The order of the low levels of He₄H₂⁸⁺ (line, R = 1.25 bohr)

Two electrons move in the continuum around fixed nuclei: He(1), He(2), He(3), H(1), He(4) and H(2) lie on a line in that order, with spacing R, where R = 1.25. In atomic units Ĥ = h₁ + h₂ + 1/r₁₂, with h = −∇²/2 − 2/r_He(1) − 2/r_He(2) − 2/r_He(3) − 1/r_H(1) − 2/r_He(4) − 1/r_H(2). Energies omit the nuclear repulsion, 3·2/1.25 + 2·4/1.25 + 1/2.5 + 2/2.5 + 2·4/2.5 + 2·2/3.75 + 4/3.75 + 2/5 + 4/5 + 2/6.25 ≈ 19.253. The point group is C∞v, of whose rotations about the z axis only multiples of 45° are used to sort the states. Levels are numbered 1¹Σ⁺, 2¹Σ⁺, … in each sector. How much of their order can be proved?

Bounds are rounded outwards (lower ones down, upper ones up). Gaps come from the printed numbers.

The states of h below −2.23 are counted by the eigenvalues above 1 of its Birman–Schwinger kernel. Expanding that in 3036 Sturmians, with a bound on the rest, shows that eigenvalue number 25 is at most 0.999, so there are only 24: 10×σ + 5×π + 2×δ. Gaussian orbitals |i⟩ approximate those, and 4×σ + 2×π more allow for correlation. Bounds on their residuals prove h ≥ Σ eᵢ|i⟩⟨i| − 2.23(1 − P), where P projects on all 32. These are the main ones used below, with their radius about the centre of charge, their mean inverse distance from each kind of centre (which shows where they sit) and their e:

orbital | √⟨r²⟩ | ⟨1/r_He(1)⟩ | ⟨1/r_He(2)⟩ | ⟨1/r_He(3)⟩ | ⟨1/r_H(1)⟩ | ⟨1/r_He(4)⟩ | ⟨1/r_H(2)⟩ | e
1σ | 1.42 | 0.69 | 1.71 | 1.31 | 0.54 | 0.31 | 0.22 | −6.717
2σ | 1.60 | 0.75 | 1.05 | 1.34 | 0.79 | 0.50 | 0.28 | −5.878
3σ | 2.20 | 0.35 | 0.39 | 0.60 | 0.86 | 1.78 | 0.66 | −5.472
4σ | 2.45 | 1.60 | 1.00 | 0.62 | 0.49 | 0.39 | 0.24 | −4.765

Without repulsion a configuration has its bare energy, the sum of its e. A state with an electron outside P is only known to lie above −6.717 − 2.23 = −8.947, a ceiling on every bound from these orbitals. Bazley's projection restores part of the repulsion: by Cauchy–Schwarz, 1/r₁₂ is at least the operator that is (Q r₁₂ Q)⁻¹ on a set Q of configurations and 0 elsewhere, so that replacement lowers every level. Here Q holds all 1024 products, and the true Ĥ in the same space gives upper bounds (97 s). Each gap is relative to the level's distance below the one-electron ion at −6.613.

level | leading configuration (uncertified) | its bare energy | lower | upper | gap
1¹Σ⁺ | (1σ)² 90% | −6.717 − 6.717 = −13.434 | −12.478 | −12.239 | 4.2%
1³Σ⁺ | 1σ 2σ 90% | −6.717 − 5.878 = −12.595 | −12.054 | −11.851 | 3.9%
2¹Σ⁺ | 1σ 3σ 64% | −6.717 − 5.472 = −12.189 | −11.925 | −11.687 | 4.7%
2³Σ⁺ | 1σ 3σ 91% | −6.717 − 5.472 = −12.189 | −11.786 | −11.587 | 4.0%
3¹Σ⁺ | 1σ 2σ 56% | −6.717 − 5.878 = −12.595 | −11.486 | −11.255 | 5.0%
4¹Σ⁺ | (2σ)² 66% | −5.878 − 5.878 = −11.756 | −11.116 | −10.916 | 4.6%
3³Σ⁺ | 2σ 3σ 97% | −5.878 − 5.472 = −11.350 | −10.977 | −10.799 | 4.3%
4³Σ⁺ | 1σ 4σ 94% | −6.717 − 4.765 = −11.482 | −10.910 | −10.732 | 4.3%
5¹Σ⁺ | 2σ 3σ 47% | −5.878 − 5.472 = −11.350 | −10.846 | −10.646 | 5.0%

The same calculation puts every other level at −10.639 or above, so exactly 5·1 + 4·3 = 17 states lie lower, counting each level's spin and spatial degeneracy. The proved order is 1¹Σ⁺ < {1³Σ⁺, 2¹Σ⁺, 2³Σ⁺} < 3¹Σ⁺ < {4¹Σ⁺, 3³Σ⁺, 4³Σ⁺, 5¹Σ⁺}, with chains of overlapping enclosures in braces. Within braces, 1³Σ⁺ lies below 2³Σ⁺; 4¹Σ⁺ lies below 4³Σ⁺ and 5¹Σ⁺. Repulsion puts 2³Σ⁺ below 3¹Σ⁺, although 1σ 3σ starts 0.406 above 1σ 2σ.

Separate Temple–Lehmann bounds with correlated Gaussians narrow 1¹Σ⁺ to [−12.25009, −12.24649], 1³Σ⁺ to [−11.8556, −11.8518], 2¹Σ⁺ to [−11.718, −11.688] and 2³Σ⁺ to [−11.5955, −11.5885]. That sharpens the order to 1¹Σ⁺ < 1³Σ⁺ < 2¹Σ⁺ < 2³Σ⁺ < 3¹Σ⁺ < {4¹Σ⁺, 3³Σ⁺, 4³Σ⁺, 5¹Σ⁺}. Within braces, 4¹Σ⁺ lies below 4³Σ⁺ and 5¹Σ⁺.

Where one configuration makes up at least half of both a triplet and a singlet of the same symmetry, the best of these enclosures test Hund's rule. The means are those of the pure configuration in each spin:

configuration | levels | ⟨r₁₂⟩ | ⟨1/r₁₂⟩ | singlet − triplet | lower level
1σ 2σ | 1³Σ⁺, 3¹Σ⁺ | 1.94, 1.29 | 0.610, 1.16 | [0.3658, 0.6006] | triplet
1σ 3σ | 2³Σ⁺, 2¹Σ⁺ | 3.04, 2.98 | 0.385, 0.472 | [−0.1295, −0.0925] | singlet